13 + 10 + 1 unequal charges on the sphere S² with the inverse-cube repulsion 1/r³

24 classical particles lie on the unit sphere in ℝ³: 13 of kind A with charge q = 1, 10 of kind B with charge q = 3 and 1 of kind C with charge q = 4. A pair at chord distance r has the energy qq′ times 1/r³. Enclose the lowest total energy E₀.

Bounds are rounded outwards (lower ones down, upper ones up). Unless stated otherwise, gaps come from the printed bounds.

With t = x·y = 1 − r²/2, two unit charges have f(t) = 1/(2 − 2t)^(3/2). The zonal polynomials of S² are P₁ = t, P₂ = (3t² − 1)/2, P₃ = (5t³ − 3t)/2, P₄ = (35t⁴ − 30t² + 3)/8, … By the addition theorem, Σ_ij z_i z_j P_k(t_ij) ≥ 0 for any weights z.

First take z = q. Then any h = Σ c_k P_k ≤ f with c₁, c₂, … ≥ 0 gives E₀ ≥ [2209c₀ − 119h(1)]/2, as Σq = 47 and Σq² = 119. That is the Delsarte–Yudin problem for M = 2209/119 ≈ 18.563 equal particles. If their low multipoles vanished, a particle's partners would have Σ t^j = M⟨t^j⟩ − 1, with the uniform average ⟨t^j⟩, that is −1, 5.1877, −1, 2.7126, −1, 1.6519, … The best h of degree m touches f at the nodes t of their Gauss or Radau rule, with weights w, and proves 59.5 Σ w f. The table uses the unrounded t and w.
m | t (w) | f(t) | lower bound
1 | −0.057 (17.56) | 0.3254 | 340
2 | −1 (4.34), 0.253 (13.22) | 0.1250, 0.5474 | 462
3 | −0.609 (8.59), 0.472 (8.97) | 0.1732, 0.9214 | 580
4 | −1 (1.87), −0.355 (8.69), 0.564 (7.01) | 0.1250, 0.2242, 1.227 | 641.3
5 | −0.806 (4.45), −0.126 (7.41), 0.618 (5.7) | 0.1457, 0.2959, 1.498 | 677.1
6 | −1 (0.83), −0.682 (4.76), −0.044 (6.64), 0.632 (5.33) | 0.1250, 0.1621, 0.3316, 1.582 | 684.9

A single h touches f at the same t for all pairs, whatever their charges. Instead give pairs of the kinds a and b their own h_ab = c_ab + Σ G_k[a, b] P_k ≤ f. If the matrices G_k are positive semidefinite, each multipole term T_k = ½ Σ_ij q_i q_j G_k[a_i, a_j] P_k(t_ij) is nonnegative, and E is a constant plus Σ_pairs qq′(f − h_ab) + Σ T_k. A certificate of degree 3, checked in interval arithmetic, is
h_AA = 0.7321 + 1.535 P₁ + 1.287 P₂ + 0.862 P₃
h_AB = 0.7194 + 1.325 P₁ + 1.029 P₂ + 0.58 P₃
h_AC = 0.7074 + 1.246 P₁ + 0.934 P₂ + 0.493 P₃
h_BB = 0.6871 + 1.145 P₁ + 0.824 P₂ + 0.391 P₃
h_BC = 0.6703 + 1.076 P₁ + 0.747 P₂ + 0.332 P₃
The lone C has no pair of its own, and G_k[C, C] = 1.012, 0.678, 0.283. The G_k pass an exact positivity test, with determinants 8.2×10⁻⁷, 2.2×10⁻⁷, 6.0×10⁻⁷. The constant is qq′c_ab for each pair, less ½q² Σ_k G_k[a, a] for each particle:
E₀ ≥ 78 × 0.7321 + 390 × 0.7194 + 52 × 0.7074 + 405 × 0.6871 + 120 × 0.6703 − 6.5 × 3.684 − 45 × 2.36 − 8 × 1.973 = 587.2361.

Semidefinite programs give the best certificates. The middle columns are the dual optimum's nearest shell with at least 0.05 partners, as t (partners), and are uncertified.
degree | A around A | A around B | A around C | B around B | B around C | lower bound | seconds
1 | 0.009 (12) | −0.034 (13) | −0.055 (13) | −0.079 (9) | −0.1 (10) | 340 | 0.07
2 | 0.342 (8.33) | 0.284 (9.9) | 0.257 (11.58) | 0.221 (6.83) | 0.191 (6.85) | 465 | 0.09
3 | 0.581 (6.25) | 0.511 (6.44) | 0.478 (7.1) | 0.43 (4.75) | 0.392 (5.01) | 587.5 | 0.1
5 | 0.758 (4.01) | 0.672 (3.63) | 0.631 (4.38) | 0.561 (3.35) | 0.508 (3.58) | 703.7 | 0.2
8 | 0.811 (1.32) | 0.712 (4.11) | 0.681 (5.43) | 0.568 (2.53) | 0.516 (1.91) | 731.92 | 0.3
13 | 0.8 (1.16) | 0.717 (4.11) | 0.684 (5.88) | 0.594 (2.1) | 0.549 (1.04) | 734.90 | 0.8
22 | 0.8 (1.15) | 0.717 (4.11) | 0.684 (5.88) | 0.595 (2.09) | 0.549 (1.04) | 734.92 | 1.5

The best of 800 numerical descents (point group C1) has its nearest pairs in these ranges (up to four in a row).
pairs | t (partners) | energy of all such pairs
A around A | 0.81 to 0.75 (1.69), 0.37 to 0.19 (2.77), 0.08 to −0.08 (2.62), −0.24 (0.15) | 63.60
A around B | 0.74 to 0.67 (3.7), 0.27 to 0.05 (2.7), −0.05 to −0.18 (1.5), −0.37 to −0.96 (5.1) | 338.72
A around C | 0.69 to 0.65 (6), 0.14 (1), 0.05 (1), −0.48 to −0.58 (4) | 53.17
B around B | 0.64 to 0.59 (2.2), 0.23 to 0.02 (2.8), −0.19 to −0.26 (0.8), −0.45 (0.2) | 235.46
B around C | 0.56 (1), 0.09 to 0.04 (5), −0.33 (1), −0.68 to −0.71 (2) | 46.20
So 734.92 ≤ E₀ ≤ 737.15. Relative to the upper bound, the gap is 7.1% with a single h of degree 6, and with matrices 54% at degree 1, 37% at 2, 20% at 3, 4.5% at 5, 0.71% at 8, 0.31% at 13 and 0.30% at 22.

From unrounded values, the last gap comes from f − h on BB pairs (23%), f − h on AB pairs (18%), T₃ (10%), T₈ (7%) and other terms, each no larger (42% in all). In the degree-22 certificate, the top eigenvectors of G₁, G₂, …, times the charges, weight a C 2.73, 2.36, 1.94, 1.48, 0.99, 0.44, −0.17, −0.89 times as much as an A, against the charge ratio 4.